Three Coulomb attractions of strengths 1, 2 and 1 between masses 1, 3 and 6

In the 3D continuum (ħ = 1), three particles with masses 1, 3 and 6 have
H = p₁²/2 + p₂²/6 + p₃²/12 − 1/r₁₂ − 2/r₁₃ − 1/r₂₃.
E is the bottom of the spectrum at zero total momentum.

Final and intermediate bounds are rounded outwards (lower ones down, upper ones up), with their coefficients rounded in the safe direction and the minima after the result to the nearest. Gaps come from the printed bounds.

1. Pairs. If the momentum k is conjugate to a separation r, then ak² − g/r is a hydrogen atom, so at least −g²/(4a). A sum of such terms is at least the sum of their minima. If each particle splits its kinetic energy equally among its pairs, they get a = 1/3, 7/24, 1/8, and E ≥ −(1/(1/3) + 4/(7/24) + 1/(1/8))/4 = −173/28 ≥ −6.179.

2. Pairs at zero total momentum. Each of these momenta is conjugate to its pair's separation, and is squared using p₁ + p₂ + p₃ = 0:
k₁₂ = 0.6p₁ − 0.4p₂, k₁₂² = 0.6p₁² + 0.4p₂² − 0.24p₃²
k₁₃ = 0.8p₁ − p₃/5, k₁₃² = 0.8p₁² − 0.16p₂² + p₃²/5
k₂₃ = 3p₂/4 − p₃/4, k₂₃² = −3p₁²/16 + 3p₂²/4 + p₃²/4
The kinetic energy is at least 0.252k₁₂² + 0.48k₁₃² + 0.19k₂₃², term by term:
p₁²: 0.6·0.252 + 0.8·0.48 − (3/16)·0.19 ≤ 1/2
p₂²: 0.4·0.252 − 0.16·0.48 + (3/4)·0.19 ≤ 1/6
p₃²: −0.24·0.252 + 0.2·0.48 + (1/4)·0.19 ≤ 1/12
So E ≥ −(1/0.252 + 4/0.48 + 1/0.19)/4 ≥ −4.392.

3. Local energy. The positive ψ = exp(−3r₁₂/4 − 12r₁₃/7 − 2r₂₃) cancels every 1/r, and by Barta's inequality E is at least the least value of
Hψ/ψ = −3/8 − 12/7 − 1 − (9/7)·cos θ₁ − (1/2)·cos θ₂ − (4/7)·cos θ₃,
where θᵢ is the triangle's angle at i. With unit vectors eᵢ along the opposite sides, taken round the triangle, Σ wᵢ cos θᵢ = w₁w₂w₃(Σ 1/wᵢ² − |Σ eᵢ/wᵢ|²)/2. Dropping the square leaves ((9/7)·(4/7)/(1/2) + (9/7)·(1/2)/(4/7) + (4/7)·(1/2)/(9/7))/2 = 9937/7056. So E ≥ −4.498.

4. A trial state. Any state's mean energy bounds E from above. Put r₁₂ = x + y, r₁₃ = x + z, r₂₃ = y + z, with volume r₁₂r₁₃r₂₃ dx dy dz. For the weight exp(−αx − βy − γz), let Π = αβγ. In units of 1/Π³, the overlap (the integral of 1) is 2(α + β + γ)(αβ + αγ + βγ) − 4Π, and the integral of 1/r₁₂ is 2α²β² + (α + β + γ)Π. By parts, ψ = e^(−F) has ⟨p²⟩ = ⟨∇²F⟩/2. Take ψ = exp(−r₁₂ − 5r₁₃/2 − 7r₂₃/2).
ψ² has (α, β, γ) = (7, 9, 12), Π = 756 and overlap 2·28·255 − 4·756 = 11256. 1/r₁₂ gives 2·63² + 21168 = 29106, 1/r₁₃ gives 2·84² + 21168 = 35280 and 1/r₂₃ gives 2·108² + 21168 = 44496.
Then p₁² gives 29106 + (5/2)·35280 = 117306, p₂² gives 29106 + (7/2)·44496 = 184842 and p₃² gives (5/2)·35280 + (7/2)·44496 = 243936. The kinetic energy is (1/2)·117306 + (1/6)·184842 + (1/12)·243936 = 109788 and the net attraction is 29106 + 2·35280 + 44496 = 144162.
Multiplying the exponents by λ gives ⟨H⟩ ≤ 9.7538λ² − 12.807λ. At λ ≈ 0.6565, E ≤ −12.807²/(4·9.7538) ≤ −4.203.

Result: −4.392 ≤ E ≤ −4.203. Relative to the trial state's total binding, 4.203, the gaps are 47.0% (equal shares), 4.5% (tuned shares) and 7.0% (local energy). A large basis gives −4.213 (uncertified), 0.179 above the lower bound and 0.01 below the upper.

Since ⟨k²⟩ ≥ ⟨1/r⟩², step 2 also shows that the true ground state has Σ a(⟨1/r⟩ − g/(2a))² ≤ 4.392 − 4.203 = 0.189. Hence
⟨1/r₁₂⟩ lies within √(0.189/0.252) of 1/(2·0.252), so between 1.11 and 2.86; the trial state has 1.70.
⟨1/r₁₃⟩ lies within √(0.189/0.48) of 2/(2·0.48), so between 1.45 and 2.72; the trial state has 2.06.
⟨1/r₂₃⟩ lies within √(0.189/0.19) of 1/(2·0.19), so between 1.63 and 3.63; the trial state has 2.60.

Second case. Three particles with masses 1, 3 and 6 have
H = p₁²/2 + p₂²/6 + p₃²/12 − 1/r₁₂ − 2/r₁₃ − 2/r₂₃.

1. Pairs. If each particle splits its kinetic energy equally among its pairs, they get a = 1/3, 7/24, 1/8, and E ≥ −(1/(1/3) + 4/(7/24) + 4/(1/8))/4 = −341/28 ≥ −12.179.

2. Pairs at zero total momentum.
k₁₂ = 0.8p₁ − p₂/5, k₁₂² = 0.8p₁² + p₂²/5 − 0.16p₃²
k₁₃ = 0.9p₁ − p₃/10, k₁₃² = 0.9p₁² − 0.09p₂² + p₃²/10
k₂₃ = 2p₂/3 − p₃/3, k₂₃² = −2p₁²/9 + 2p₂²/3 + p₃²/3
The kinetic energy is at least 0.228k₁₂² + 0.411k₁₃² + 0.236k₂₃², term by term:
p₁²: 0.8·0.228 + 0.9·0.411 − (2/9)·0.236 ≤ 1/2
p₂²: 0.2·0.228 − 0.09·0.411 + (2/3)·0.236 ≤ 1/6
p₃²: −0.16·0.228 + 0.1·0.411 + (1/3)·0.236 ≤ 1/12
So E ≥ −(1/0.228 + 4/0.411 + 4/0.236)/4 ≥ −7.767.

3. Local energy. The positive ψ = exp(−3r₁₂/4 − 12r₁₃/7 − 4r₂₃) cancels every 1/r, and by Barta's inequality E is at least the least value of
Hψ/ψ = −3/8 − 12/7 − 4 − (9/7)·cos θ₁ − cos θ₂ − (8/7)·cos θ₃,
where θᵢ is the triangle's angle at i. Dropping the square leaves ((9/7)·(8/7) + (9/7)·1/(8/7) + (8/7)·1/(9/7))/2 = 12289/7056. So E ≥ −7.831.

4. A trial state. Take ψ = exp(−r₁₂/2 − r₁₃ − 5r₂₃/2).
ψ² has (α, β, γ) = (3, 6, 7), Π = 126 and overlap 2·16·81 − 4·126 = 2088. 1/r₁₂ gives 2·18² + 2016 = 2664, 1/r₁₃ gives 2·21² + 2016 = 2898 and 1/r₂₃ gives 2·42² + 2016 = 5544.
Then p₁² gives (1/2)·2664 + 2898 = 4230, p₂² gives (1/2)·2664 + (5/2)·5544 = 15192 and p₃² gives 2898 + (5/2)·5544 = 16758. The kinetic energy is (1/2)·4230 + (1/6)·15192 + (1/12)·16758 = 12087/2 and the net attraction is 2664 + 2·2898 + 2·5544 = 19548.
Multiplying the exponents by λ gives ⟨H⟩ ≤ 2.8944λ² − 9.3620λ. At λ ≈ 1.617, E ≤ −9.3620²/(4·2.8944) ≤ −7.570.

Result: −7.767 ≤ E ≤ −7.570. Relative to the trial state's total binding, 7.570, the gaps are 60.9% (equal shares), 2.6% (tuned shares) and 3.4% (local energy). A large basis gives −7.574 (uncertified).

In the trial state at λ = 1.617, ⟨p₁²⟩ ≈ 5.2970, ⟨p₂²⟩ ≈ 19.024 and ⟨p₃²⟩ ≈ 20.985. The pair terms of step 2 then average:
12: 0.228·4.6848 − 2.0631 ≈ −0.995, against the minimum −1.096
13: 0.411·5.1536 − 2·2.2443 ≈ −2.370, against the minimum −2.433
23: 0.236·18.501 − 2·4.2934 ≈ −4.221, against the minimum −4.237

Third case. Three particles with masses 1, 3 and 6 have
H = p₁²/2 + p₂²/6 + p₃²/12 − 1/r₁₂ − 3/r₁₃ − 1/r₂₃.

1. Pairs. If each particle splits its kinetic energy equally among its pairs, they get a = 1/3, 7/24, 1/8, and E ≥ −(1/(1/3) + 9/(7/24) + 1/(1/8))/4 = −293/28 ≥ −10.465.

2. Pairs at zero total momentum.
k₁₂ = p₁/2 − p₂/2, k₁₂² = p₁²/2 + p₂²/2 − p₃²/4
k₁₃ = 0.8p₁ − p₃/5, k₁₃² = 0.8p₁² − 0.16p₂² + p₃²/5
k₂₃ = 0.8p₂ − p₃/5, k₂₃² = −0.16p₁² + 0.8p₂² + p₃²/5
The kinetic energy is at least 2k₁₂²/9 + 25k₁₃²/48 + 25k₂₃²/144, term by term:
p₁²: (1/2)(2/9) + 0.8·(25/48) − 0.16·(25/144) = 1/2
p₂²: (1/2)(2/9) − 0.16·(25/48) + 0.8·(25/144) = 1/6
p₃²: −(1/4)(2/9) + 0.2·(25/48) + 0.2·(25/144) = 1/12
So E ≥ −(1/(2/9) + 9/(25/48) + 1/(25/144))/4 = −6.885.

3. Local energy. The positive ψ = exp(−3r₁₂/4 − 18r₁₃/7 − 2r₂₃) cancels every 1/r, and by Barta's inequality E is at least the least value of
Hψ/ψ = −3/8 − 27/7 − 1 − (27/14)·cos θ₁ − (1/2)·cos θ₂ − (6/7)·cos θ₃,
where θᵢ is the triangle's angle at i. With unit vectors eᵢ along the opposite sides, taken round the triangle, Σ wᵢ cos θᵢ = w₁w₂w₃(Σ 1/wᵢ² − |Σ eᵢ/wᵢ|²)/2. Here that vector's length is at least 2 − 14/27 − 7/6 ≥ 0, so the cosine terms are largest on a line with particle 2 in the middle, where they give 27/14 + 6/7 − 1/2 = 16/7. So E ≥ −7.518.

4. A trial state. Take ψ = exp(−r₁₂/2 − 3r₁₃/2 − 3r₂₃/2).
ψ² has (α, β, γ) = (4, 4, 6), Π = 96 and overlap 2·14·64 − 4·96 = 1408. 1/r₁₂ gives 2·16² + 1344 = 1856, 1/r₁₃ gives 2·24² + 1344 = 2496 and 1/r₂₃ gives 2·24² + 1344 = 2496.
Then p₁² gives (1/2)·1856 + (3/2)·2496 = 4672, p₂² gives (1/2)·1856 + (3/2)·2496 = 4672 and p₃² gives (3/2)·2496 + (3/2)·2496 = 7488. The kinetic energy is (1/2)·4672 + (1/6)·4672 + (1/12)·7488 = 11216/3 and the net attraction is 1856 + 3·2496 + 2496 = 11840.
Multiplying the exponents by λ gives ⟨H⟩ ≤ 2.6554λ² − 8.4090λ. At λ ≈ 1.583, E ≤ −8.4090²/(4·2.6554) ≤ −6.657.

Result: −6.885 ≤ E ≤ −6.657. Relative to the trial state's total binding, 6.657, the gaps are 57.2% (equal shares), 3.4% (tuned shares) and 12.9% (local energy). A large basis gives −6.672 (uncertified).

In the trial state at λ = 1.583, ⟨p₁²⟩ ≈ 8.3150, ⟨p₂²⟩ ≈ 8.3150 and ⟨p₃²⟩ ≈ 13.327. The pair terms of step 2 then average:
12: (2/9)·4.9833 − 2.0867 ≈ −0.979, against the minimum −1.125
13: (25/48)·7.9870 − 3·2.8062 ≈ −4.259, against the minimum −4.320
23: (25/144)·7.9870 − 2.8062 ≈ −1.420, against the minimum −1.440